Bound states of a waveguide junction with three leads

← A B ·
· C D →
· ↓ · ·

The lettered columns are 2 and 2 wide, and the rows, from the top, 3 and 1 high. Each arrow continues its row or column to infinity. With hard walls, bound the eigenvalues λₙ of −∇² below the continuum.

Bounds are rounded outwards (lower ones down, upper ones up). Gaps and binding energies come from the printed numbers.

The leads are 1, 2 and 3 wide, so the continuum's edge is π²/9 = 1.096623. Cutting off the leads and separating these pieces, with Neumann conditions on all sides that aren't entirely wall, can only lower any level that lies below the edge:

piece | size | hard on | levels/π²
AB | 4×3 | right, top | (1/8)² + (1/6)² = 25/576; too high: (3/8)² + (1/6)² = 97/576
C | 2×1 | left | (1/4)² + 0 = 1/16; too high: (3/4)² + 0 = 9/16
D | 2×1 | bottom | too high: 0 + (1/2)² = 1/4

With two values below 1/9, at most two levels lie there. Hard walls around ABCD give 1/8, too high to show binding.

Cut each lead off. A hard wall at the cut raises the levels. A Robin wall with the coefficient κ = √(t − ε), where t is that lead's threshold, can only lower any level that lies below the energy ε. With ε at the edge, finite elements (Lehmann–Goerisch from below, Ritz from above) bracket the count:

lead kept, in widths | Robin levels ≥ | hard levels ≤ | count | time
0 | 0.8252, 2.062 | 1.234 | 0 to 1 | 0.2 s
1/2 | 0.9142, 1.526 | 0.9949, 2.108 | 1 | 0.3 s
3/2 | 0.9407, 1.209 | 0.9476, 1.453 | 1 | 0.3 s

Putting ε at the level gives the lower bound below, and trial tails that decay at the rate κ give the upper one. Binding is the edge minus the upper bound.

n | widest lead's κ | lower | upper | binding/edge | gap/binding
1 | 0.3906 | 0.943999 | 0.944011 | 13.9% | 0.0079%

So exactly one level lies below the edge. The maps give the trial probabilities in percent (uncertified).

n = 1, with 19% in the leads:
51 21
 6  3